Bounds on the lowest ²A₁ and ⁴B₂ levels of HeH₃²⁺ (60° rhombus, R = 1.5 bohr)

Three electrons move in the continuum around fixed nuclei: H(1), He, H(2) and H(3) go round a rhombus of side R, whose angle at H(1) is 60°, where R = 1.5. In atomic units Ĥ = h₁ + h₂ + h₃ + 1/r₁₂ + 1/r₁₃ + 1/r₂₃, with h = −∇²/2 − 1/r_H(1) − 2/r_He − 1/r_H(2) − 1/r_H(3). Energies omit the nuclear repulsion, 2·1/1.5 + 3·2/1.5 + 1/2.598 ≈ 5.718. The point group is C2v, with H(1) at (0, 1.30, −0.15), He at (0, 0, 0.60), H(2) at (0, −1.30, −0.15) and H(3) at (0, 0, −0.90). In each of the sectors ²A₁ (totally symmetric) and ⁴B₂ (transforming like y), the levels are E₀ ≤ E₁ ≤ …, with each multiplet counted once. Enclose E₀.

Bounds are rounded outwards (lower ones and ρ down, upper ones up). Percentage gaps come from the printed numbers.

The simplest bound unites the centres. With the hydrogen-like g_A = −∇²/2 − 5/r_A, h = (1/5)g_H(1) + (2/5)g_He + (1/5)g_H(2) + (1/5)g_H(3), so dropping the repulsion and filling each g's shells gives at least −28.125 for doublets (1s² 2s) and −18.75 for quartets (1s 2s 2p). The states of h below −0.61 are counted by the eigenvalues above 1 of its Birman–Schwinger kernel. Expanding that in 2024 Sturmians, with a bound on the rest, shows that eigenvalue number 30 is at most 0.973, so there are only 29: 12×a₁ + 7×b₂ + 7×b₁ + 3×a₂. Gaussian orbitals |i⟩ approximate those, and 4×a₁ + 2×b₂ + a₂ + 2×b₁ more allow for correlation. Bounds on their residuals prove h ≥ Σ eᵢ|i⟩⟨i| − 0.61(1 − P), where P projects on all 38. These are the main ones used below, with their radius about the centre of charge, their mean inverse distance from each kind of centre (which shows where they sit) and their e:

orbital | √⟨r²⟩ | ⟨1/r_H(1)⟩ | ⟨1/r_He⟩ | ⟨1/r_H(3)⟩ | e
1a₁ | 0.952 | 0.72 | 1.88 | 0.79 | −4.094
2a₁ | 1.38 | 0.69 | 1.00 | 1.18 | −2.675
1b₂ | 1.56 | 0.94 | 0.72 | 0.66 | −2.544
1b₁ | 1.71 | 0.56 | 0.72 | 0.62 | −2.006
3a₁ | 2.0 | 0.70 | 0.68 | 0.64 | −1.839
4a₁ | 2.3 | 0.54 | 0.57 | 0.56 | −1.527
2b₂ | 2.3 | 0.52 | 0.54 | 0.51 | −1.384
1a₂ | 2.5 | 0.48 | 0.46 | 0.44 | −1.279
5a₁ | 2.7 | 0.43 | 0.52 | 0.50 | −1.262

Without repulsion a configuration has its bare energy, the sum of its e. Bazley's projection restores part of the repulsion: by Cauchy–Schwarz, 1/r₁₂ is at least the operator that is (Q r₁₂ Q)⁻¹ on a set Q of orbital pairs and 0 elsewhere. One use of it is to split Ĥ into pairs, as half the sum of hᵢ + hⱼ + 2/rᵢⱼ. Each term is then above −5.596 (³A₁) as a triplet and −6.319 (¹A₁) as a singlet. That gives (3/4)(−5.596 − 6.319) ≥ −8.937 for doublets, which have on average 3/2 pairs of each kind, and (3/2)(−5.596) ≥ −8.394 for quartets, whose three pairs are all triplets. With the three projected repulsions kept together, a state with an electron outside P is only known to lie above the other two electrons' bound plus that electron's −0.61. That is a ceiling on the bounds, at −7.177 − 0.61 = −7.787 for doublets and −6.164 − 0.61 = −6.774 for quartets. With all pairs in Q, the sectors with the lowest bounds are:

sector | lowest configuration | bare | configurations | E₀ ≥
²A₁ | (1a₁)² 2a₁ | −4.094 − 4.094 − 2.675 = −10.863 | 4856 | −8.570
²B₂ | (1a₁)² 1b₂ | −4.094 − 4.094 − 2.544 = −10.732 | 4569 | −8.538
²B₁ | (1a₁)² 1b₁ | −4.094 − 4.094 − 2.006 = −10.194 | 4569 | −8.078
²A₂ | (1a₁)² 1a₂ | −4.094 − 4.094 − 1.279 = −9.467 | 4284 | ceiling
⁴B₂ | 1a₁ 2a₁ 1b₂ | −4.094 − 2.675 − 2.544 = −9.313 | 2118 | −7.625
⁴B₁ | 1a₁ 2a₁ 1b₁ | −4.094 − 2.675 − 2.006 = −8.775 | 2118 | −7.129
⁴A₁ | 1a₁ 2a₁ 3a₁ | −4.094 − 2.675 − 1.839 = −8.608 | 2132 | −7.068
⁴A₂ | 1a₁ 1b₂ 1b₁ | −4.094 − 2.544 − 2.006 = −8.644 | 2068 | −7.038

The next bare energies in ²A₁ are (1a₁)² 3a₁ at −10.027, (1a₁)² 4a₁ at −9.715 and (1a₁)² 5a₁ at −9.450. The next bare energies in ⁴B₂ are 1a₁ 1b₂ 3a₁ at −8.477, 1a₁ 1b₂ 4a₁ at −8.165 and 1a₁ 2a₁ 2b₂ at −8.153. With Q limited to pairs of the lowest orbitals (52 s in all), the ceiling and the first two levels' bounds are:

orbitals | ²A₁ ceiling | E₀ ≥ | E₁ ≥ | ⁴B₂ ceiling | E₀ ≥ | E₁ ≥
2 | −7.886 | −9.183 | −9.116 | −7.249 | −8.757 | −8.479
3 | −7.878 | −9.108 | −8.796 | −6.822 | −7.937 | −7.725
4 | −7.875 | −9.105 | −8.793 | −6.822 | −7.937 | −7.725
6 | −7.853 | −8.699 | −8.506 | −6.811 | −7.706 | −7.586
9 | −7.849 | −8.683 | −8.466 | −6.804 | −7.688 | −7.365
13 | −7.844 | −8.671 | −8.175 | −6.800 | −7.675 | −7.040
29 | −7.835 | −8.654 | −8.087 | −6.794 | −7.663 | −7.027
33 | −7.810 | −8.620 | −8.048 | −6.785 | −7.639 | −6.999
38 | −7.787 | −8.570 | −8.021 | −6.774 | −7.625 | −6.992

For a normalized ψ of K symmetrized correlated Gaussians, λ = ⟨Ĥ⟩ is an upper bound and r = (Ĥ − λ)ψ is the residual. If λ < ρ ≤ E₁, then (Ĥ − E₀)(Ĥ − ρ) ≥ 0, which gives Temple's E₀ ≥ λ − ‖r‖²/(ρ − λ). Even with half its kinetic energy, h is certified to stay above −6.4. So with T the electrons' kinetic energy and any s > 0, Ĥ + c ≥ (T + s)/2 for c = 19.2 + s/2. Dividing the product by Ĥ + c discounts the residual's short wavelengths, and gives the weighted bound E₀ ≥ λ − μ(ρ + c)/(ρ − λ) for a certified μ ≥ 2⟨r|(T + s)⁻¹|r⟩. Both norms are rounded up far enough to cover the rounding of λ.

²A₁ has ρ = −8.021, s = 5 and c = 21.7:

K | λ | ‖r‖² | μ | Temple's bound | weighted bound | seconds
2 | −8.233 | 8.06 | 0.276 | −46.3 | −26.042 | 0.2
4 | −8.323 | 6.34 | 0.172 | −29.4 | −16.114 | 0.5
8 | −8.393 | 5.83 | 0.122 | −24.1 | −12.880 | 1.1
16 | −8.443 | 4.02 | 0.0591 | −17.97 | −10.359 | 2.8
32 | −8.468 | 2.94 | 0.0211 | −15.05 | −9.114 | 8.2
64 | −8.477 | 1.41 | 0.00756 | −11.57 | −8.704 | 31
128 | −8.4804 | 0.851 | 0.00214 | −10.34 | −8.5442 | 110

In the last row ρ − λ = 0.4594, so the weighted bound subtracts 0.00214·13.679/0.4594 ≤ 0.0638.

⁴B₂ has ρ = −6.992, s = 5 and c = 21.7:

K | λ | ‖r‖² | μ | Temple's bound | weighted bound | seconds
2 | −7.334 | 6.56 | 0.273 | −26.6 | −19.075 | 0.2
4 | −7.447 | 5.79 | 0.175 | −20.2 | −13.104 | 0.5
8 | −7.535 | 4.06 | 0.0826 | −15.02 | −9.773 | 1.2
16 | −7.573 | 2.72 | 0.0314 | −12.26 | −8.368 | 3.8
32 | −7.586 | 1.98 | 0.0138 | −10.92 | −7.928 | 10
64 | −7.592 | 1.06 | 0.00417 | −9.36 | −7.695 | 30
128 | −7.5940 | 0.594 | 0.00111 | −8.581 | −7.6212 | 120

In the last row ρ − λ = 0.6020, so the weighted bound subtracts 0.00111·14.708/0.6020 ≤ 0.0272.

Here are the lower bounds together. In brackets is each one's gap to the best upper bound, relative to the ionization energy (the ion's ground energy, from a separate trial function, less this level's upper bound: −7.121 + 8.480 = 1.359 for ²A₁) and the mean electron repulsion (1.608 for ⁴B₂).

method | ²A₁ | ⁴B₂
united centres | −28.125 (1446%) | −18.75 (694%)
bare | −10.863 (175%) | −9.313 (107%)
pairs | −8.937 (34%) | −8.394 (50%)
Bazley, 38 orbitals | −8.570 (6.6%) | −7.625 (1.9%)
Temple | −10.34 (137%) | −8.581 (61%)
weighted | −8.5442 (4.7%) | −7.6212 (1.7%)
E₀ ∈ | [−8.5442, −8.4804] | [−7.6212, −7.5940]

⁴B₂ − ²A₁ is in [0.8592, 0.9502], and the first row whose bound on ⁴B₂ proves that order is "pairs". Adding at least 5.718 for the centres puts ²A₁ above −2.827, at least 0.520 above separated ground-state He + H + H⁺ + H⁺ (at most −(2 − 5/16)² − 1/2 ≤ −3.347, by a screened 1s² trial function). Adding at least 5.718 for the centres puts ⁴B₂ above −1.904, at least 1.096 above separated ground-state He⁺ + H + H + H⁺ (−2 − 1/2 − 1/2 = −3). With only ²B₂ ≥ −8.538 from Bazley's projection, this does not prove ²A₁ to be the lowest doublet. The lowest quartet is ⁴B₂, as the same methods give ⁴B₁ ≥ −7.129, ⁴A₁ ≥ −7.068 and ⁴A₂ ≥ −7.038. The last trial functions have these means, which are not bounds (Σ runs over the electrons or their pairs, and equivalent centres are averaged):

state | kinetic energy | r₁₂ | Σ1/rᵢⱼ | Σ1/r_H(1) | Σ1/r_He | Σ1/r_H(3)
²A₁ | 4.276 | 1.82 | 2.127 | 2.074 | 4.063 | 2.610
⁴B₂ | 4.477 | 2.15 | 1.608 | 2.261 | 3.361 | 2.434